Four strictly correlated electrons in a dot of 16 squares

In the continuous plane, the density ρ is constant on unit squares, listed with their lowest corners: A (1,0) 0.2, B (2,0) 0.25, C (1,1) 0.45, D (2,1) 0.45, E (3,1) 0.45, F (2,2) 0.25, G (3,2) 0.2, H (4,2) 0.15, J (0,3) 0.1, K (1,3) 0.1, L (2,3) 0.1, M (3,3) 0.15, P (0,4) 0.2, Q (1,4) 0.25, R (2,4) 0.3, Y (3,4) 0.4. Pairs at distance d repel with w = 1/√(d² + 1). V is the least mean repulsion of any plan, a joint distribution of the 4 positions with density ρ.

Bounds on V are rounded outwards (lower ones down, upper ones up), and the constant κ is rounded up. Gaps come from the printed numbers.

With ∫rρ = (9.9, 10.5) and ∫r²ρ ≈ 64.867, the mean d² of a pair is at most (2/3)(64.867 − 208.26/4) ≈ 8.535, which would need a fixed centre of mass. As w is falling and convex in d², V ≥ 1.943.

A plan on cell centres becomes a continuous one, with the same distances, when all particles slide together across their cells. This one gives V ≤ 2.271:
probability | cells | d² | repulsion, rounded
0.1 | ADGQ | 2, 8, 16, 2, 10, 8 | 0.577 + 0.333 + 0.243 + 0.577 + 0.302 + 0.333 = 2.365
0.05 | ADGR | 2, 8, 17, 2, 9, 5 | 0.577 + 0.333 + 0.236 + 0.577 + 0.316 + 0.408 = 2.447
0.05 | AEFR | 5, 5, 17, 2, 10, 4 | 0.408 + 0.408 + 0.236 + 0.577 + 0.302 + 0.447 = 2.378
0.05 | BCGR | 2, 5, 16, 5, 10, 5 | 0.577 + 0.408 + 0.243 + 0.408 + 0.302 + 0.408 = 2.346
0.05 | BFJY | 4, 13, 17, 5, 5, 10 | 0.447 + 0.267 + 0.236 + 0.408 + 0.408 + 0.302 = 2.068
0.15 | BFPY | 4, 20, 17, 8, 5, 9 | 0.447 + 0.218 + 0.236 + 0.333 + 0.408 + 0.316 = 1.958
0.15 | CDHR | 1, 10, 10, 5, 9, 8 | 0.707 + 0.302 + 0.302 + 0.408 + 0.316 + 0.333 = 2.368
0.05 | CELP | 4, 5, 10, 5, 18, 5 | 0.447 + 0.408 + 0.302 + 0.408 + 0.229 + 0.408 = 2.202
0.05 | CELY | 4, 5, 13, 5, 9, 2 | 0.447 + 0.408 + 0.267 + 0.408 + 0.316 + 0.577 = 2.423
0.15 | CEMQ | 4, 8, 9, 4, 13, 5 | 0.447 + 0.333 + 0.316 + 0.447 + 0.267 + 0.408 = 2.218
0.05 | DEJY | 1, 8, 10, 13, 9, 10 | 0.707 + 0.333 + 0.302 + 0.267 + 0.316 + 0.302 = 2.227
0.1 | DEKY | 1, 5, 10, 8, 9, 5 | 0.707 + 0.408 + 0.302 + 0.333 + 0.316 + 0.408 = 2.474

For a lower bound, take any plan and round each coordinate up or down at random, independently and without bias, to a mesh of spacing h. That adds a variance of h²/6 on average, so if w″ ≤ κ the repulsion rises by at most κh²/6 for each pair and axis, or 2κh² in all. Here w″ peaks at d² = 1.5, and κ = 0.203 suffices. Whatever the plan, each cell's weight goes equally to its corners, giving node occupations m. So for any potential u on the nodes, the rounded plan costs at least the mesh bound, Σmu + min(repulsion − Σu), minimized over all their configurations. For h = 1, with an optimal u rounded:
y = 0, x = 1, 2, 3: m = 0.05, 0.1125, 0.0625; u = 0.185, 0.297, 0.289
y = 1, x = 1, 2, 3, 4: m = 0.1625, 0.3375, 0.2875, 0.1125; u = 0.356, 0.581, 0.593, 0.394
y = 2, x = 1, 2, 3, 4, 5: m = 0.1125, 0.2875, 0.3375, 0.2, 0.0375; u = 0.458, 0.736, 0.763, 0.506, 0.237
y = 3, x = 0, 1, 2, 3, 4, 5: m = 0.025, 0.05, 0.1125, 0.175, 0.125, 0.0375; u = 0.171, 0.419, 0.648, 0.695, 0.472, 0.215
y = 4, x = 0, 1, 2, 3, 4: m = 0.075, 0.1625, 0.1875, 0.2375, 0.1375; u = 0.103, 0.317, 0.513, 0.532, 0.345
y = 5, x = 0, 1, 2, 3, 4: m = 0.05, 0.1125, 0.1375, 0.175, 0.1; u = 0, 0.16, 0.264, 0.276, 0.174
Rounded down, Σmu is 1.8962 and the minimum is 0.1977, with particles at (2, 1), (4, 2), (0, 4) and (3, 4).

Finer meshes, with upper bounds from sliding plans across cells of side h (the best of which stands for V in gap/V), give
h | nodes | mesh bound | 2κh², rounded up | V ≥ | V ≤ | gap/V | time
1 | 28 | 2.093 | 0.406 | 1.687 | 2.271 | 27% | 0.07 s
1/2 | 87 | 2.148 | 0.102 | 2.046 | 2.185 | 6.4% | 2 s

Averages over the finest plan (uncertified):
one electron in | the others' centre | nearest neighbour
A, around (1.5, 0.5) | (2.9, 3.0) | 1.9
B, around (2.5, 0.5) | (2.4, 3.3) | 1.7
C, around (1.5, 1.5) | (2.8, 3.0) | 1.7
D, around (2.5, 1.5) | (2.5, 2.9) | 1.6
E, around (3.5, 1.5) | (2.1, 3.1) | 1.7
F, around (2.5, 2.5) | (2.5, 2.6) | 1.7
G, around (3.5, 2.5) | (2.0, 2.6) | 1.8
H, around (4.5, 2.5) | (2.1, 2.3) | 2.1
J, around (0.5, 3.5) | (3.0, 2.6) | 2.7
K, around (1.5, 3.5) | (2.9, 2.4) | 2.2
L, around (2.5, 3.5) | (2.5, 2.3) | 2.1
M, around (3.5, 3.5) | (2.0, 2.4) | 2.2
P, around (0.5, 4.5) | (2.9, 2.4) | 2.8
Q, around (1.5, 4.5) | (2.7, 1.9) | 2.4
R, around (2.5, 4.5) | (2.6, 1.8) | 2.3
Y, around (3.5, 4.5) | (2.1, 2.2) | 2.4